Is there a gap in a chain of 4 species with biased exchange?

Each site of an infinite chain has the states |0⟩, |1⟩, |2⟩, |3⟩, and H = Σhᵢ, where hᵢ acts on 2 consecutive sites as P₁ + P₂ + P₃ + P₄ + P₅ + P₆, with orthogonal projectors on
P₁: 3|01⟩ − |10⟩
P₂: 3|02⟩ − |20⟩
P₃: |03⟩ − 3|30⟩
P₄: 3|12⟩ − |21⟩
P₅: |13⟩ − 2|31⟩
P₆: |23⟩ − 3|32⟩
Bound Δ, the infimum of the positive spectrum over all finite defects and domain walls between zero-energy states.

All bounds are rounded outwards (lower ones down, upper ones up). The percentage after “at least” comes from the printed bounds, and is rounded down.

The moves conserve the counts N(1), N(2) and N(3). Up to period 3, the repeating patterns on which no term acts are 0, 1, 2 and 3.

Upper bounds. H maps a finite defect in such patterns only to other shapes and positions of it, and any positive level among these is at least Δ (z is the Bloch phase per step, tried at ±1). A search of hundreds of defects for low levels gave these examples:
- …000 1 000… only hops, in steps of 1. On it 10H = 10 − 3z − 3z⁻¹. At z = 1 this is 2/5.
- …111 3 111… only hops, in steps of 1. On it 5H = 5 − 2z − 2z⁻¹. At z = 1 this is 1/5.

On 3 sites, h₁+h₂ splits the strings on which it acts into connected classes:
001 010 100 (and 9 more with this spectrum): [[9,−3,0], [−3,10,−3], [0,−3,1]]/10, eigenvalues 0, 7/10, 13/10
012 021 102 120 201 210 (and 2 more with this spectrum): [[18,−3,−3,0,0,0], [−3,10,0,0,−3,0], [−3,0,10,−3,0,0], [0,0,−3,10,0,−3], [0,−3,0,0,10,−3], [0,0,0,−3,−3,2]]/10, eigenvalues 0, 7/10 (×2), 13/10 (×2), 2
013 031 103 130 301 310: [[11,−4,−3,0,0,0], [−4,9,0,0,−3,0], [−3,0,2,−3,0,0], [0,0,−3,11,0,−4], [0,−3,0,0,18,−3], [0,0,0,−4,−3,9]]/10, characteristic polynomial x(x − 2)(100x² − 200x + 83)², eigenvalues 0, (10 − √17)/10 (×2), (10 + √17)/10 (×2), 2
113 131 311 (and 1 more with this spectrum): [[1,−2,0], [−2,5,−2], [0,−2,4]]/5, eigenvalues 0, 3/5, 7/5

Lower bounds. Let εₘ be the least nonzero level of m consecutive terms with open ends. Terms more than 1 apart commute, so their products are ≥ 0, and ‖h‖ ≤ 1. Squaring the block and adding its translates, as Knabe did, then gives Δ ≥ (mεₘ − 1)/(m − 1). A semidefinite program also finds a γ for which H² − γH splits into positive m-term pieces and positive distant products, so Δ ≥ γ.
m | largest matrix | εₘ ≥ | in the class of | Knabe | unknowns in the program | γ | seconds
2 | 6 | 0.5876 | 013 | 0.1752 | 6 | 0.199999 | 0.03
3 | 24 | 0.4246 | 0113 | 0.1369 | – | not run | 0.01
4 | 60 | 0.3462 | 01113 | 0.128 | – | not run | 0.04
5 | 180 | 0.3026 | 011113 | 0.128 | – | not run | 0.2

A short certificate, checked exactly, is M = {h₁,h₂} + ΣᵢΣ_P aᵢ(P) Pᵢ ≥ 0, where h = ΣP:
projector | a₁, a₂ | 1 − Σa
P₁, P₂, P₄, P₆ | 1/2, 3/10 | 1/5
P₃ | 1/3, 7/15 | 1/5
P₅ | 2/5, 2/5 | 1/5
The anticommutators have total weight 1 at distance 1, as in H², and farther terms commute and have products ≥ 0. So the translates of M add up to at most H² − (1/5)H, and Δ ≥ 1/5. On the tightest classes of connected states on which a term acts, M is
001 010 100 (and 7 more with this spectrum): [[27,−36,9], [−36,66,−18], [9,−18,5]]/100, characteristic polynomial x(5000x² − 4900x + 273), eigenvalues 0, 0.0593, 0.921
012 021 102 120 201 210: [[234,−63,−69,9,9,0], [−63,66,9,0,−45,9], [−69,9,50,−39,0,9], [9,0,−39,66,9,−21], [9,−45,0,9,50,−15], [0,9,9,−21,−15,10]]/100, characteristic polynomial x(5x − 14)(5000x² − 4900x + 273)², eigenvalues 0, 0.0593 (×2), 0.921 (×2), 14/5
013 031 103 130 301 310: [[267,−168,−72,27,36,0], [−168,154,36,0,−183,27], [−72,36,35,−69,0,36], [27,0,−69,258,36,−168], [36,−183,0,36,657,−180], [0,27,36,−168,−180,153]]/300, eigenvalues 0, 0.00756, 0.0164, 1.19, 1.21, …
023 032 203 230 302 320: [[198,−117,−63,27,27,0], [−117,145,27,0,−192,27], [−63,27,35,−60,0,27], [27,0,−60,195,27,−135], [27,−192,0,27,657,−189], [0,27,27,−135,−189,198]]/300, eigenvalues 0, 0.0593, 0.121, 0.921, 1.00, …
113 131 311 (and 1 more with this spectrum): [[2,−6,4], [−6,18,−12], [4,−12,8]]/25, eigenvalues 0 (×2), 28/25
123 132 213 231 312 321: [[66,−42,−24,12,12,0], [−42,71,9,0,−88,12], [−24,9,17,−24,0,12], [12,0,−24,53,9,−42], [12,−88,0,9,203,−60], [0,12,12,−42,−60,66]]/100, characteristic polynomial x(5000x² − 4900x + 273)(25000x³ − 94500x² + 74765x − 6477), eigenvalues 0, 0.0593, 0.0986, 0.921, 0.969, …

The certificate meets the last defect's level, so Δ = 1/5 exactly. The level ε₅ exceeds Δ by at least 51%.